A spin-1 Coulomb problem with Weyl spin–orbit coupling, in a Zeeman field

In effective atomic units, H = ½p² + 1.5S·p − 0.2S_z − 1/r, with spin-1 matrices S. Enclose E, the lowest level with J_z = L_z + S_z = 2, in the 3D continuum.

Bounds are rounded outwards (lower ones down, upper ones up). Gaps and percentages come from the printed numbers.

Without the attraction, H₀ has the lowest band ½p² − √((1.5p_x)² + (1.5p_y)² + (1.5p_z − 0.2)²). At its minimum the spin lies along the field, and the energy is E₀ = −1.5²/2 − 0.2 = −1.325.

Absorbing the coupling into a matrix gauge field costs at most (2.25 + 2.25)/2, so the diamagnetic inequality gives E ≥ −0.5 − 2.25 − 0.2 = −2.95. Giving 0.125p² to the attraction puts its lowest level in this sector, n = 2, at −0.125/0.25. Then the band of H₀ − 0.125p² starts at −1.5²/1.5 − 0.2 = −1.7. Together, E ≥ −2.2000. From above, the trial function r e^(−λr) with nℓ, m, spin = 2p, 1, +1 has ⟨H⟩ = 0.5λ² − 0.5λ − 0.2, and λ = 0.5 gives E ≤ −0.325.

To prove E ≥ ε, show that H − ε has no negative eigenvalue. For a share t of the kinetic energy, write H − ε = [t(p² + λ²)/2 − 1/r] + W. The bracket is diagonal in the Sturmians, which are Coulomb functions with the common exponent λ and ⟨1/r⟩ = 1, here times i^ℓ. Its entries are tλn − 1, with n = radial nodes + ℓ + 1, so only the first few are negative. If W ≥ 0, then W ≥ WP(PWP)⁻¹PW for any projector P (Aronszajn), and with P on a few Sturmians that leaves a finite matrix. For one function φ, with w = ⟨s, Wφ⟩ on each Sturmian s, the determinant changes sign, so that one negative eigenvalue is lifted, if ⟨φ, Wφ⟩ + Σw²/(tλn − 1) < 0. Sturmians left out of a table have w = 0.

Take t = 0.22, λ = 1.8 and ε = −2. Then the band of H₀ − 0.11p² starts at −1.5²/1.56 − 0.2 = −427/260. That is at least ε + tλ²/2 = −1.6436, so W ≥ 0. For the single Sturmian φ with nℓ, m, spin = 2p, 1, +1,
  Wφ = [2.808/r + 0.38 + 1.5S·p − 0.2S_z]φ.
The table has each operator's element between s and φ at λ = 1. By scaling, w is their sum with the weights 0.38/1.8 ≈ 0.21111, 1.5 and −0.2/1.8 ≈ −0.11111, plus 2.808 for s = φ.
s (nℓ, m, spin) | overlap | S·p | S_z | w | tλn − 1 | w²/(tλn − 1)
2p, 1, +1 | 2 | 0 | 2 | 3.008 | −0.208 | −43.50
3p, 1, +1 | −1 | 0 | −1 | −0.1000 | 0.188 | 0.05319
3d, 2, 0 | 0 | −√2 | 0 | −2.121 | 0.188 | 23.93
3d, 1, +1 | 0 | 1 | 0 | 1.500 | 0.188 | 11.97
The last column and ⟨φ, Wφ⟩ = 3.008 add up to −4.5 < 0. That lifts the bracket's only negative entry, so E ≥ −2.

Now P takes all Sturmians with n ≤ N. The upper bound is Rayleigh–Ritz's in the same shells, with its own λ, and both are checked in interval arithmetic.
N | functions | λ | t | lower | upper | gap/binding | seconds, given λ
2 | 1 | 1.9 | 0.21 | −2.01 | −0.3 | 4.1 | 0.009
3 | 4 | 1.8 | 0.193 | −1.91 | −1.23 | 1.6 | 0.01
4 | 10 | 1.8 | 0.165 | −1.821 | −1.663 | 0.38 | 0.01
6 | 31 | 1.8 | 0.146 | −1.757 | −1.730 | 0.065 | 0.01
8 | 64 | 1.8 | 0.14 | −1.7432 | −1.7395 | 0.0089 | 0.01
11 | 136 | 1.8 | 0.14 | −1.741028 | −1.740879 | 3.6e-4 | 0.03
15 | 274 | 1.8 | 0.14 | −1.7409411 | −1.74093915 | 4.7e-6 | 0.08
21 | 571 | 1.8 | 0.14 | −1.7409399793 | −1.7409399767 | 6.3e-9 | 0.4
λ and t are only roughly tuned in each row, so a row can do worse than an earlier bound. The binding energy obeys 0.4159399767 ≤ E₀ − E ≤ 0.4159399793, and relative gaps use its lower end. The earlier lower bounds fall short of the best upper one by 291% (diamagnetic inequality), 110% (shared kinetic energy) and 62% (one-function projection).

Perturbation theory from −1/8 adds −0.2 at first order, and −3.375 (ℓ = 2) at second order. Its total, −3.70, is below the best lower bound by 471% of the binding energy.

Keeping only the lowest angular momenta, at N = 11 and the same λ, with t searched afresh:
max ℓ | its weight in ψ at N = 21 (uncertified) | lower | upper
1 | 0.3246 | −2.00 | −0.3
2 | 0.4660 | −1.92 | −1.29
3 | 0.1871 | −1.779 | −1.725
4 | 0.0206 | −1.7432 | −1.7395
5 | 0.0015 | −1.74112 | −1.74079

The best Ritz function's moments (uncertified), with the first trial's in brackets, are ⟨1/r⟩ ≈ 0.620 (0.250), ⟨r⟩ ≈ 1.91 (5.00), ⟨S·p⟩ ≈ −1.74 (0) and ⟨S_z⟩ ≈ 0.644 (1.00).

Other levels, bounded the same way:
sector | level | lower | upper | level − E ≥ | ≤
J_z = 1 | 1 | −2.25236 | −2.25234 | −0.51143 | −0.51140
J_z = 0 | 1 | −2.13263 | −2.13262 | −0.39170 | −0.39168
J_z = −1 | 1 | −2.00513 | −2.00511 | −0.26420 | −0.26417

The sector's lowest level of H + gS_z is concave in g, and its slope is the mean ⟨S_z⟩. So the chords between lower bounds at ±g and E ≤ −1.7409399767 enclose that mean.
g | lower at g | lower at −g | mean ≥ | ≤
0.06 | −1.7039376872 | −1.7810223975 | 0.616 | 0.669
0.006 | −1.7370903181 | −1.7448202956 | 0.6416 | 0.6468
0.0006 | −1.7405536230 | −1.7413266421 | 0.64392 | 0.64445